From density inequalities to an energy bound: Lu²³⁺

Lu²³⁺ (cadmium-like lutetium) has 48 electrons and a fixed nucleus, with H = Σᵢ(−½∇ᵢ² − 71/rᵢ) + W (continuum, nonrelativistic, atomic units), where W sums 1/rᵢⱼ over 1128 pairs. A state with density ρ has kinetic energy T ≥ K∫ρ^(5/3) with K = 2.235 (Lieb–Thirring, with Frank, Hundertmark, Jex and Nam's constant), and ⟨W⟩ ≥ D(ρ) − C∫ρ^(4/3) with C = 1.68 (Lieb–Oxford), where D is the Hartree energy. Use them to bound Lu²³⁺'s lowest energy E.

Bounds are rounded outwards (lower ones down, upper ones up). Gaps and percentages come from the printed numbers.

The Hartree–Fock determinant [Kr] 4d¹⁰ 4f² ³H gives E ≤ −13635. It has T = 13636 against K∫ρ^(5/3) = 10086, and a repulsion 257 below its Hartree energy against the allowance C∫ρ^(4/3) = 558 (ρ spherically averaged). So Lieb–Thirring gives away 3550, or 26% of T, and Lieb–Oxford 301.

Without W, Lieb–Thirring gives E ≥ −1.471 × 71² × 48^(1/3) ≥ −26950, where the exact shells give −71²(2/2 + 8/8 + 18/18 + 20/32) ≥ −18274. To keep W, use D(ρ) ≥ ∫Vρ − D(σ), which drops D(ρ − σ) ≥ 0. Here σ is a sum of Gaussians of charges q and radii a, with the potential V = Σq erf(r/a)/r. Then E ≥ 48μ − D(σ) + ∫min[Kρ^(5/3) − Cρ^(4/3) − (71/r − V + μ)ρ], minimized over ρ at each point. With (q, a) = (0.75, 0.0063), (4.4, 0.03), (15.1, 0.096), (27.8, 0.27) and μ = −34, E ≥ −21116. That is still 2842 below the bare shells.

Instead, apply Lieb–Thirring only to a share ε of T, just to tame the concave term, and keep the rest exact. As f(ρ) = εKρ^(5/3) − Cρ^(4/3) ≥ −C²ρ/(4εK), that costs about εT + 48C²/(4εK) = 13636ε + 15.2/ε, which suggests ε ≈ 0.033. The full bound is best at ε = 0.033, which leaves 48 electrons in h = −0.4835∇² − 71/r + V − C²/(0.132K), a shift of about 9.57. Then (q, a) = (1.2, 0.012), (5.5, 0.049), (16.3, 0.14), (25, 0.4) gives D(σ) ≤ 4215.91 (the unrounded sum of self-energies near 47.9, 246, 757, 623 and cross terms near 148, 157, 84.6, 682, 385, 1085) and, per electron, the lower bounds 1s² −2232.55, 2s² −388.71, 2p⁶ −372.40, 3s² −113.28, 3p⁶ −106.00, 3d¹⁰ −92.49, 4s² −47.44, 4p⁶ −44.44, 4d¹⁰ −39.06, 4f² −32.25, so E ≥ −10081.00 − 4215.91 ≥ −14297.

A better line under f is a tangent to its convex envelope g, taken at the local value of σ: f(ρ) ≥ g(σ) + g′(σ)(ρ − σ). For ε = 0.046, g = f above ρ = (C/(2εK))³ = 545, where the determinant has about 12 electrons. Now h = −0.477∇² − 71/r + V + g′(σ), with (q, a) = (0.19, 0.0065), (1.2, 0.015), (5.4, 0.051), (16, 0.14), (25.1, 0.39). The tables give its terms at a few radii (adding V's parts as rounded), and then its filled levels beside the unscreened ones.

r | σ | V | g′(σ)
0.01 | 60700 | 18 + 79 + 118 + 129 + 73 = 417 | 177
0.02 | 18200 | 9 + 56 + 114 + 128 + 73 = 380 | 59.6
0.05 | 3790 | 4 + 24 + 90 + 124 + 72 = 314 | 6.73
0.1 | 856 | 2 + 12 + 54 + 110 + 71 = 249 | −5.82
0.2 | 194 | 0.9 + 6.0 + 27.0 + 76.5 + 66.7 = 177.1 | −6.86
0.5 | 14.7 | 0.4 + 2.4 + 10.8 + 32.0 + 46.7 = 92.3 | −6.86
1 | 0.106 | 0.2 + 1.2 + 5.4 + 16.0 + 25.1 = 47.9 | −6.86

subshell | electrons | −71²/(1.908n²) | determinant's orbital energy | level ≥
1s | 2 | −2642 | −2193 | −2157.11
2s | 2 | −661 | −384 | −380.63
2p | 6 | −661 | −367 | −366.52
3s | 2 | −294 | −108 | −109.98
3p | 6 | −294 | −101 | −103.38
3d | 10 | −294 | −87.3 | −91.00
4s | 2 | −165 | −40.7 | −44.77
4p | 6 | −165 | −37.5 | −41.95
4d | 10 | −165 | −31.6 | −36.79
4f | 2 | −165 | −24.9 | −29.93

With D(σ) ≤ 4234.36 (the unrounded sum of self-energies near 2.22, 38.3, 228, 729, 644 and cross terms near 15.7, 22.5, 24.5, 13.8, 138, 154, 87.1, 654, 389, 1094) and ∫[σg′(σ) − g(σ)] ≤ 158.64, E ≥ −9793.84 − 4234.36 − 158.64 ≥ −14187. Other shares, with σ refitted, give:

ε | constant shift: E ≥ | tangent: E ≥ | gain
0.01 | −15032 | −15031 | 1
0.02 | −14412 | −14390 | 22
0.09 | −14873 | −14292 | 581
0.2 | −16802 | −14720 | 2082

Evaluating each step in the determinant splits the gap (uncertified):

step | constant, ε = 0.033 | tangent, ε = 0.046
Lieb–Oxford | 301 | 301
Lieb–Thirring on εT | 117 | 163
replacing f by a line | 234 | 80
D(ρ − σ) | 1 | 1
the rest (orbital relaxation, mesh and rounding) | 9 | 7

The pointwise, constant and tangent bounds miss the determinant by 55%, 4.9% and 4.0% of its energy. In the last, Lieb–Oxford causes 55% of the gap. The bound −14187 closes 88% of the bare shells' gap. Onsager's smearing, which needs no share of T, gives the best bound, E ≥ −13879. The pointwise, constant and tangent bounds took 0.4, 1 and 6 seconds, but the constant one started from the σ of Onsager's bound, which took 4.